A Bose mixture of 6 + 5 particles with masses 1 and 3

In the 3D continuum (ħ = 1), 6 bosons A of mass 1 and 5 bosons B of mass 3 attract through −g/r, with g = 1 for AA, 1 for BB and 4 for AB. Bound the lowest energy E at zero total momentum.

Final and intermediate bounds are rounded outwards (lower ones down, upper ones up). Gaps come from the printed bounds.

1. Sharing the kinetic energy. Give like pairs k = (pᵢ − pⱼ)/2, and unlike ones, with i in A, k = xpᵢ − ypⱼ, where x + y = 1. Each k is conjugate to its pair's separation, so if the kinetic energy is Σ ak², H is a sum of hydrogen atoms, each at least −g²/(4a). Let S and S′ be each species' sum of p², and ±Q its total momentum. Then Σ k² is (6S − Q²)/4 over AA, (5S′ − Q²)/4 over BB, and 5x²S + 6y²S′ + 2xyQ² over AB. Matching the kinetic energy fixes the three a. The best x below comes from a scan.
x = 3/4: (2/21)(6S − Q²)/4 + (2/21)(5S′ − Q²)/4 + (8/63)(45S/16 + 3S′/8 + 3Q²/8) = S/2 + S′/6,
so E ≥ −(15·1²/(2/21) + 10·1²/(2/21) + 30·4²/(8/63))/4 = −8085/8 ≥ −1011.

2. Local energy. For ψ > 0, E is at least the least Hψ/ψ (Barta). Take a product of e^(−cr) over pairs, with c = μg and μ the reduced mass. Every 1/r cancels, each pair leaves −c²/(2μ), and each angle leaves −w cos θ, with w the product of the corner's two c over its mass. Maximize each triangle's three angles together. With unit vectors eᵢ along the opposite sides, taken round the triangle, Σ wᵢ cos θᵢ = w₁w₂w₃(Σ 1/wᵢ² − |Σ eᵢ/wᵢ|²)/2. Drop the square, unless one 1/w outweighs the other two: then the maximum is on a line, the two larger w less the smallest. Here c = 1/2 for AA, 3/2 for BB and 3 for AB, and the pairs leave −15·(1/4) − 10·(3/4) − 30·6 = −765/4.
20 triangles AAA: w = 1/4, 1/4, 1/4 give at most 3·(1/4)/2 = 0.375
75 triangles AAB: w = 3/2, 3/2, 3 give at most (3·(3/2)/(3/2) + 3·(3/2)/(3/2) + (3/2)·(3/2)/3)/2 = 3.375
60 triangles ABB: w = 9, 3/2, 3/2 give at most (9·(3/2)/(3/2) + 9·(3/2)/(3/2) + (3/2)·(3/2)/9)/2 = 9.125
Ten triangles BBB: w = 3/4, 3/4, 3/4 give at most 3·(3/4)/2 = 1.125
So E ≥ −765/4 − 20·0.375 − 75·3.375 − 60·9.125 − 10·1.125 = −8085/8 ≥ −1011.

3. Product states. Any state bounds E from above, by −V²/(4T) after the best dilation, where V is its attraction and T its kinetic energy less the centre of mass's. N particles of mass m add N(1/m − 1/21)⟨p²⟩/2 to T. Clouds from e^(−ar) and e^(−br) have ⟨1/r₁₂⟩ = ab(a² + 3ab + b²)/(a + b)³, which is 5a/8 at a = b. For e^(−ar²/2) and e^(−br²/2) it's 2√(ab/(π(a + b))). T is 20/7 of an A's ⟨p²⟩ plus 5/7 of a B's.
With A in e^(−7r) and B in e^(−11r), T = (20/7)·49 + (5/7)·121 = 1585/7 and V = 15·5·7/8 + 10·5·11/8 + 120·7·11·(7² + 3·7·11 + 11²)/18³ ≥ 769.70. So E ≤ −769.70²/(4·(1585/7)) ≤ −654.
With A in e^(−3r²) and B in e^(−13r²/2), T = 1.5·((20/7)·6 + (5/7)·13) = 555/14 and V = (2/√π)(15·√3 + 10·√(13/2) + 120·√(78/19)) ≥ 332.43. So E ≤ −332.43²/(4·(555/14)) ≤ −696.

Result: −1011 ≤ E ≤ −696. Relative to the trial state's total binding, 696, the gaps are 45.3% (shared kinetic energy at x = 3/4) and 45.3% (local energy). Alone, each species' energy is at least −N²(N − 1)mg²/16 (Hall–Post), or −45/4 − 75/4 in all, so mixing gains at least 666.

Second case. 6 bosons A of mass 1 and 5 bosons B of mass 3 attract through −g/r, with g = 4 for AA, 1 for BB and 2 for AB.

1. Sharing the kinetic energy.
x = 3/4: (2/21)(6S − Q²)/4 + (2/21)(5S′ − Q²)/4 + (8/63)(45S/16 + 3S′/8 + 3Q²/8) = S/2 + S′/6,
so E ≥ −(15·4²/(2/21) + 10·1²/(2/21) + 30·2²/(8/63))/4 = −892.5.
x = 0.6: (46/243)(6S − Q²)/4 + (10/243)(5S′ − Q²)/4 + (175/1458)(1.8S + 0.96S′ + 0.48Q²) = S/2 + S′/6,
so E ≥ −(15·4²/(46/243) + 10·1²/(10/243) + 30·2²/(175/1458))/4 ≥ −627.7.

2. Local energy. Here c = 2 for AA, 3/2 for BB and 3/2 for AB, and the pairs leave −15·4 − 10·(3/4) − 30·(3/2) = −225/2.
20 triangles AAA: w = 4, 4, 4 give at most 3·4/2 = 6
75 triangles AAB: w = 3, 3, 3/4 give at most 3 + 3 − 3/4 = 5.25
60 triangles ABB: w = 9/4, 3/4, 3/4 give at most ((9/4)·(3/4)/(3/4) + (9/4)·(3/4)/(3/4) + (3/4)·(3/4)/(9/4))/2 = 2.375
Ten triangles BBB: w = 3/4, 3/4, 3/4 give at most 3·(3/4)/2 = 1.125
So E ≥ −225/2 − 20·6 − 75·5.25 − 60·2.375 − 10·1.125 = −780.

3. Product states. T is 20/7 of an A's ⟨p²⟩ plus 5/7 of a B's.
With A in e^(−7r) and B in e^(−9r), T = (20/7)·49 + (5/7)·81 = 1385/7 and V = 60·5·7/8 + 10·5·9/8 + 60·7·9·(7² + 3·7·9 + 9²)/16³ ≥ 613.13. So E ≤ −613.13²/(4·(1385/7)) ≤ −474.9.
With A in e^(−r²) and B in e^(−3r²/2), T = 1.5·((20/7)·2 + (5/7)·3) = 165/14 and V = (2/√π)(60·√1 + 10·√(3/2) + 60·√1.2) ≥ 155.68. So E ≤ −155.68²/(4·(165/14)) ≤ −514.1.

Result: −627.7 ≤ E ≤ −514.1. Relative to the trial state's total binding, 514.1, the gaps are 73.6% (shared kinetic energy at x = 3/4), 22.1% (shared kinetic energy at x = 0.6) and 51.7% (local energy). Alone, each species' energy is at least −N²(N − 1)mg²/16 (Hall–Post), or −180 − 75/4 in all, so mixing gains at least 315.3.

Third case. 6 bosons A of mass 1 and 5 bosons B of mass 3 attract through −g/r, with g = 1 for AA, 3 for BB and 1 for AB.

1. Sharing the kinetic energy.
x = 3/4: (2/21)(6S − Q²)/4 + (2/21)(5S′ − Q²)/4 + (8/63)(45S/16 + 3S′/8 + 3Q²/8) = S/2 + S′/6,
so E ≥ −(15·1²/(2/21) + 10·3²/(2/21) + 30·1²/(8/63))/4 = −5355/16 ≥ −334.7.
x = 0.78: (1654/22707)(6S − Q²)/4 + (2350/22707)(5S′ − Q²)/4 + (8750/68121)(3.042S + 0.2904S′ + 0.3432Q²) = S/2 + S′/6,
so E ≥ −(15·1²/(1654/22707) + 10·3²/(2350/22707) + 30·1²/(8750/68121))/4 ≥ −327.3.

2. Local energy. Here c = 1/2 for AA, 9/2 for BB and 3/4 for AB, and the pairs leave −15·(1/4) − 10·(27/4) − 30·(3/8) = −165/2.
20 triangles AAA: w = 1/4, 1/4, 1/4 give at most 3·(1/4)/2 = 0.375
75 triangles AAB: w = 3/8, 3/8, 3/16 give at most 3/8 + 3/8 − 3/16 = 0.5625
60 triangles ABB: w = 9/16, 9/8, 9/8 give at most 9/8 + 9/8 − 9/16 ≤ 1.688
Ten triangles BBB: w = 27/4, 27/4, 27/4 give at most 3·(27/4)/2 ≤ 10.13
So E ≥ −165/2 − 20·0.375 − 75·0.5625 − 60·1.688 − 10·10.13 ≥ −334.8.

3. Product states. T is 20/7 of an A's ⟨p²⟩ plus 5/7 of a B's.
With A in e^(−3r) and B in e^(−8r), T = (20/7)·9 + (5/7)·64 = 500/7 and V = 15·5·3/8 + 30·5·8/8 + 30·3·8·(3² + 3·3·8 + 8²)/11³ ≥ 256.56. So E ≤ −256.56²/(4·(500/7)) ≤ −230.3.
With A in e^(−r²/2) and B in e^(−7r²/2), T = 1.5·(20/7 + (5/7)·7) = 165/14 and V = (2/√π)(15·√(1/2) + 30·√(7/2) + 30·√(7/8)) ≥ 106.96. So E ≤ −106.96²/(4·(165/14)) ≤ −242.6.

Result: −327.3 ≤ E ≤ −242.6. Relative to the trial state's total binding, 242.6, the gaps are 38.0% (shared kinetic energy at x = 3/4), 34.9% (shared kinetic energy at x = 0.78) and 38.0% (local energy). Alone, each species' energy is at least −N²(N − 1)mg²/16 (Hall–Post), or −45/4 − 675/4 in all, so mixing gains at least 62.6.